Effective mass along ∇x from the ground state's density, in a face-centred orthorhombic lattice with space group Fmmm

In the infinite continuum, H = −∇² + (∇²√ρ)/√ρ has ground state √ρ, where

ρ = 1 + 0.7 C₁ − 0.2 C₂
C₁ = cos x cos y cos z
C₂ = cos 2y

The coordinates are the phases of the reciprocal basis vectors, in which ∇² = ∂x² + 0.75∂y² + 1.25∂z². For small k along ∇x the lowest band is φ|k|². Bound φ = m/m*, which is also a mean-field condensate's superfluid fraction at this density.

Bounds are rounded outwards (lower ones down, upper ones up). Percentages come from the printed numbers.

For periodic u, the state √ρ exp(iκ(x + u)) has energy κ²J, where J = ⟨ρ|∇(x + u)|²⟩ is a mean over the cell. The best u is exact to order κ², so φ = min J. Subdivision and a term-by-term estimate prove 0.1 ≤ ρ ≤ 1.51, so φ ≥ 0.1. By Cauchy–Schwarz, any conserved current also gives a lower bound. A uniform one gives φ ≥ 1/⟨1/ρ⟩ ≥ 0.85, and straight streamlines (Leggett) the mean of each line's harmonic mean, φ ≥ 0.92. At fixed x, ρ averages to 1, so no u(x) improves on φ ≤ 1.

Any u has a residual r = ∇·ρ∇(x + u), and correcting it would lower J by exactly ⟨r (−∇·ρ∇)⁻¹ r⟩. Replacing ρ there by its extremes puts the minimum between J − R/0.1 and J − R/1.51, where R = ⟨r (−∇²)⁻¹ r⟩. These six waves are needed, with −∇²f = tf:

wave | t | mean square
f₁ = sin x cos y cos z | 3 | 1/8
f₂ = sin 2x | 4 | 1/2
f₃ = sin 2x cos 2y | 7 | 1/4
f₄ = sin 2x cos 2z | 9 | 1/4
f₅ = sin x cos 3y cos z | 9 | 1/8
f₆ = sin 2x cos 2y cos 2z | 12 | 1/8

∇x·∇C₁ = −f₁ and ∇x·∇C₂ = 0. So u = 0 has r = −0.7 f₁ and R = 0.7²×(1/8)/3 ≈ 0.02042, giving 0.795 ≤ φ ≤ 0.987, which gains nothing from below. Next vary u in f₁.

−∇·(C₁∇f₁) = (1/4) f₂ + (7/16) f₃ + (9/16) f₄ + (3/4) f₆
−∇·(C₂∇f₁) = (3/4) f₁ + (9/4) f₅

With coefficient c₁, J = 1 + 0.175 c₁ + 0.35625 c₁². Near its minimum, u = −0.25 f₁ has J ≈ 0.9785 and
r = 0.0125 f₁ + 0.04375 f₂ + 0.0765625 f₃ + 0.0984375 f₄ − 0.1125 f₅ + 0.13125 f₆.
Then R ≈ 0.00108 (its largest parts being 25% from f₄, 22% from f₂ and 19% from f₃), so 0.967 ≤ φ ≤ 0.978. The best u has the symmetry of ∇x·∇ρ, and all such waves up to a cutoff give:

symmetrized waves in u | J ≤ | φ ≥ | φ ≤ | width/(1 − φ) | time
1 with t ≤ 3 | 0.9786 | 0.9681 | 0.9779 | 43% | 1 ms
3 with t ≤ 7 | 0.9781 | 0.9709 | 0.9776 | 29% | 0.7 ms
7 with t ≤ 12 | 0.97713 | 0.97621 | 0.97707 | 3.7% | 0.7 ms
17 with t ≤ 21 | 0.97701 | 0.97677 | 0.97699 | 0.95% | 0.7 ms
39 with t ≤ 39 | 0.976964 | 0.976932 | 0.976962 | 0.13% | 1 ms
87 with t ≤ 69 | 0.9769574 | 0.9769538 | 0.9769572 | 0.015% | 2 ms
193 with t ≤ 121 | 0.97695663 | 0.97695641 | 0.97695661 | 0.00087% | 4 ms

So 1.02358691 ≤ m*/m ≤ 1.02358713. Second order in ρ − 1 gives 1 − 0.02042, which is provably too high, by about 11% of 1 − φ. Along ∇y, φ lies in [0.9591, 0.9592], so that direction is heavier. Along ∇z, φ lies in [0.9710, 0.9711], so that direction is heavier.

Changing the modulation gives:

ρ | second order | certified φ
1 + 0.35 C₁ − 0.1 C₂ | 0.9949 | [0.9946, 0.9947]
1 − 0.35 C₁ + 0.1 C₂ | 0.9949 | [0.9949, 0.9950]
1 − 0.2 C₂ | 1 | 1
1 + 0.7 C₁ | 0.9796 | [0.9786, 0.9787]